The monomer–dimer gas on a two-dimensional net with coordination 4, 5 and 6

The infinite net has sites A to E in each cell (r₁,r₂). The bonds are A–A(0,1), A–B(0,−1), A–B(0,1), A–E(−1,−1), A–E(−1,1), B–B(0,1), B–C, C–D, C–D(0,−1), C–D(0,1), D–E, E–E(0,1) and their translates, where a bare letter means cell 0. Dimers cover bonds, no two sharing a site, with activity z = 2. Bound the pressure p = lim (ln Z)/N per site.

Bounds are rounded outwards (lower ones down, upper ones up). Gaps and percentages come from the printed numbers.

By Heilmann–Lieb the matching polynomial's roots are real, with squares x ≤ 4(6 − 1) = 20. So p is the mean of g(x) = ½ ln(1 + 2x), whose derivatives alternate in sign. By Godsil, ⟨xᵏ⟩ counts closed walks of length 2k on the tree of self-avoiding paths.

From A, the paths of 1, 2, … steps number 6, 26, 106, 386, 1422, and the closed walks of 2, 4, … steps 6, 6² + 2×5 + 4×4 = 62, 6³ + 2×6×26 + 2×5² + 4×4² + 106 = 748, then 9686 and 130496.
From B or E, the paths of 1, 2, … steps number 5, 21, 87, 328, 1216, and the closed walks of 2, 4, … steps 5, 5² + 2×5 + 2×4 + 3 = 46, 5³ + 2×5×21 + 2×5² + 2×4² + 3² + 87 = 513, then 6293 and 81628.
From C or D, the paths of 1, 2, … steps number 4, 13, 48, 188, 732, and the closed walks of 2, 4, … steps 4, 4² + 4 + 3×3 = 29, 4³ + 2×4×13 + 4² + 3×3² + 48 = 259, then 2618 and 28911.
With twelve rings of 4 bonds per cell, the mean first departs from that on the tree of all non-reversing paths at k = 4: 27604/5 − 8×12/5 = 27508/5.

For k = 0, 1, …, the moments mₖ = ⟨xᵏ⟩ begin 1, 24/5, 212/5, 2292/5, 27508/5, 351574/5, 4680968/5, 64089182/5. The means of (20 − x)xᵏ begin 76/5, 268/5, 1948/5, 18332/5, 198586/5, 2350512/5.

A Gauss, Radau or Lobatto rule replaces the spectrum by a few weighted nodes with the same moments up to order K, fixing none, one or both ends of x's range as nodes. The others are the roots of a polynomial that is orthogonal under the weight which vanishes at those ends. The rule integrates a Hermite interpolant of g, whose remainder has one sign, so rules with a node at 0 give lower bounds and the others upper bounds.
K = 1: Lobatto gives (19/25) g(0) + (6/25) g(20), so p ≥ 0.445.
   Gauss gives g(24/5), so p ≤ 1.181.
K = 2: Radau gives (121/265) g(0) + (144/265) g(53/6), so p ≥ 0.795.
   Radau gives 0.9227 g(67/19) + (121/1565) g(20) ≈ 0.962 + 0.144, so p ≤ 1.106.
K = 3: Lobatto gives 0.3913 g(0) + 0.5792 g(487/67) + 0.02950 g(20) ≈ 0 + 0.794 + 0.055, so p ≥ 0.849.
   Gauss, from the roots of 121x² − 1593x + 2516, gives 0.6877 g(1.835) + 0.3123 g(11.33) ≈ 0.530 + 0.494, so p ≤ 1.024.
K = 4: Radau, from the roots of 629x² − 10893x + 36152, gives 0.2914 g(0) + 0.5139 g(4.475) + 0.1947 g(12.84) ≈ 0 + 0.590 + 0.320, so p ≥ 0.910.
   Radau, from the roots of 1191x² − 13612x + 17473, gives 0.6219 g(1.474) + 0.3662 g(9.955) + 0.01188 g(20) ≈ 0.427 + 0.557 + 0.022, so p ≤ 1.006.
K = 5: Lobatto, from the roots of 139784x² − 2188789x + 6347913, gives 0.2649 g(0) + 0.49226 g(3.8437) + 0.23815 g(11.815) + 0.004713 g(20) ≈ 0 + 0.5321 + 0.3815 + 0.0088, so p ≥ 0.922.
   Gauss, from the roots of 105352x³ − 2243441x² + 11570857x − 8711572, gives 0.4869 g(0.9049) + 0.3795 g(6.651) + 0.1336 g(13.74) ≈ 0.252 + 0.505 + 0.224, so p ≤ 0.981.

Gaps are relative to the last row's midpoint, p ≈ 0.956, and some odd K are skipped.
K | p ≥ | p ≤ | gap/p
6 | 0.940 | 0.975 | 3.7%
7 | 0.944 | 0.966 | 2.3%
8 | 0.950 | 0.964 | 1.5%
10 | 0.9541 | 0.9594 | 0.55%
12 | 0.9555 | 0.9577 | 0.23%
13 | 0.9557 | 0.9572 | 0.16%
These rules and 13 exact moments took 4 s. The Mayer series begins 24/5 − 212/5 + 3056/5 − 55016/5 ≈ −10430, with growing terms. At K = 8, knowing only x ≤ 40 gives p ≤ 0.965, and having no ceiling p ≤ 0.966, which multiply the gap by 1.1 and 1.1.

The covered share of the sites is ρ = ⟨zx/(1 + zx)⟩. Its derivatives in x alternate too, and the rules without the top node are Padé approximants. These are the first few.
ρ ≤ 24z/(5 + 24z) ≤ 0.9057
ρ ≥ 144z/(30 + 265z) ≥ 0.5142
ρ ≤ (2904z + 12580z²)/(605 + 7965z + 12580z²) ≤ 0.8396
ρ ≥ (15096z + 128084z²)/(3145 + 54465z + 180760z²) ≥ 0.6496
ρ ≤ (2528448z + 31507960z² + 43557860z³)/(526760 + 11217205z + 57854285z² + 43557860z³) ≤ 0.7955
K = 13 gives 0.7412 ≤ ρ ≤ 0.7483. The Bethe approximation, which ignores rings, gives p ≈ 0.9547, and that lies 0.10% of p below the lower bound.